Josephson array at offset charge 1/2 on the face-centred cubic lattice: moment bootstrap

On the infinite face-centred cubic lattice, each site has a phase θ and an integer charge n = −i∂/∂θ. A site has 12 neighbours. With ν = n − 1/2 and θ_ij = θ_i − θ_j,
H = ½ Σ ν_i² − 0.02 Σ_⟨ij⟩ cos θ_ij.
Bound the ground-state energy per site, e.

Bounds and proved ranges are rounded outwards (lower ends down, upper ends up). Gaps come from the rounded bounds.

A first lower bound is an uncertainty relation. Let C + iS = 0.02 Σ_j exp i(θ − θ_j) around a site, so that C² + S² ≤ 0.0576. For A = ν − i(0.9)S, A†A ≥ 0 reads ν² ≥ 0.9C − 0.81S². A site's energy is at least ½ν² − ½C ≥ 0.405C² − 0.05C − 0.023328, so e ≥ −0.025. Using instead ν² ≥ 1/4 and C ≤ 0.24 gives 0.005.

Trial states give the upper bounds 0.0913 from a mean-field product with ⟨n⟩ = 0.50 and |⟨exp iθ⟩| = 0.56; 0.0910 from a product of clusters of 4 sites.

The bootstrap works with the moments of a large periodic lattice's ground state, which stays a ground state when averaged over the space group, complex conjugation, the global phase and (θ, ν) → (−θ, −ν). Let 1 be a neighbour of site 0, with a prime for another such neighbour, and average over the choices. Products are Weyl-ordered. Then
e = ½⟨ν²⟩ − 0.12⟨cos(θ₀ − θ₁)⟩.
Minimizing this under constraints that the ground state obeys gives a lower bound. For any operators O, the matrix ⟨O†O′⟩ is positive (positivity), and ⟨[H, O]⟩ = 0 (stationarity). As no O can lower the energy, the matrix G(O, O′) = ½⟨O†[H, O′] + O′†[H, O]⟩ is positive too (stability). For example,
⟨[H, ν₀ exp i(θ₀ − θ₁)]⟩ = −0.01 − 0.11⟨cos(θ₁ − θ₁′)⟩ − ⟨ν₀ν₁ cos(θ₀ − θ₁)⟩ + ⟨ν₀² cos(θ₀ − θ₁)⟩ + 0.01⟨cos(2θ₀ − 2θ₁)⟩ + 0.11⟨cos(2θ₀ − θ₁ − θ₁′)⟩ = 0
G(ν, ν) = 0.12⟨cos(θ₀ − θ₁)⟩
G(exp(iθ), exp(iθ)) = 1/2
G(ν exp(iθ), ν exp(iθ)) = 1/8 + (3/2)⟨ν²⟩ + 0.12⟨cos(θ₀ − θ₁)⟩
G(exp(iθ), ν exp(iθ)) = 1/4 + ⟨ν²⟩

The first rung is positivity for the operators 1, ν₀, and ν_j and exp ±iθ_0j for the 12 neighbours j of site 0. Later rungs add stationarity and stability, which grow with the moments in use, and these groups of operators (not counting any that the first rung has):
phases (13 operators): exp iθ within one step
doubles (24 operators): exp 2iθ_ij on bonds at site 0
kicks (74 operators): exp iθ_i times 1, ν_i, ν_j or exp iθ_ij on the same bonds
currents (48 operators): ν_i exp ±iθ_ij there
integers: ⟨O†N(N − 1)O′⟩ is positive for phase factors O, as N = n₀ or n₀ + n_j is a whole number
Each dual certificate is checked in interval arithmetic. Its residual is controlled by a priori bounds from ⟨ν²⟩ ≤ 0.50, which holds because e is at most the energy of n = 0.

Each row keeps the earlier constraints. Where there was a choice, the first column shows the gap that each candidate would leave, and the best was taken. Gaps to 0.0910 are relative to the best trial state's gain over the state n = 0, which is 1/8 − 0.0910 = 0.0340.
gap if added | added | moments | largest matrix | e ≥ | gap | seconds (other candidates excluded)
– | first rung | 14 | 38 | −0.0098 | 296% | 0.02
phases 296%, doubles 292%, kicks 273%, currents 273%, integers 99%, stationarity 296%, stability 296% | integers | 122 | 38 | 0.0573 | 99% | 0.06
phases 99%, doubles 83%, kicks 30%, currents 41%, stationarity 99%, stability 99% | kicks | 139 | 74 | 0.0807 | 30% | 0.1
phases 30%, doubles 30%, currents 23%, stationarity 29%, stability 30% | currents | 143 | 86 | 0.0831 | 23% | 0.2
phases 23%, doubles 23%, stationarity 23%, stability 23% | doubles | 148 | 110 | 0.0832 | 23% | 0.3
phases 23%, stationarity 23%, stability 23% | stability | 428 | 110 | 0.0832 | 23% | 3
phases 23%, stationarity 20% | stationarity | 428 | 110 | 0.0841 | 20% | 3
– | phases | 428 | 110 | 0.0841 | 20% | 3
The last rung has 34 stationarity equations. Its gap is 272% without integers, 24% without currents, 23% without stability, 23% without stationarity, 22% without kicks, 21% without doubles and still 20% without phases.

Some optimal moments of the first and last rungs follow. They are uncertified, and quantities at an optimum use their unrounded values. Extremizing a moment on the last rung, with the energy held below the best trial state's, proves a range for it. A dash marks a first-rung moment that isn't in e.
moment | first rung | last rung | proved range
⟨ν²⟩ | 0.023 | 0.256 | 0.251 to 0.278
⟨cos(θ₀ − θ₁)⟩ | 0.18 | 0.37 | 0.28 to 0.40
⟨ν₀ν₁⟩ | – | −0.02 | −0.06 to 0.08
⟨cos(2θ₀ − 2θ₁)⟩ | – | −0.002 | −0.041 to 0.055
At the last optimum, G(exp(iθ), ν exp(iθ))² ≤ G(exp(iθ), exp(iθ)) G(ν exp(iθ), ν exp(iθ)) reads 0.506² ≤ 0.500 × 0.553. In all, 0.0841 ≤ e ≤ 0.0910.

With integers, kicks, currents, doubles and stability added, at other Josephson couplings:
factor | e ≥ | trial state's e | ⟨ν²⟩
1/4 | 0.1152 | 0.1173 | 0.2499 to 0.2566
1/2 | 0.1050 | 0.1090 | 0.249 to 0.266
2 | 0.033 | 0.049 | 0.250 to 0.340
4 | −0.085 | −0.056 | 0.26 to 0.46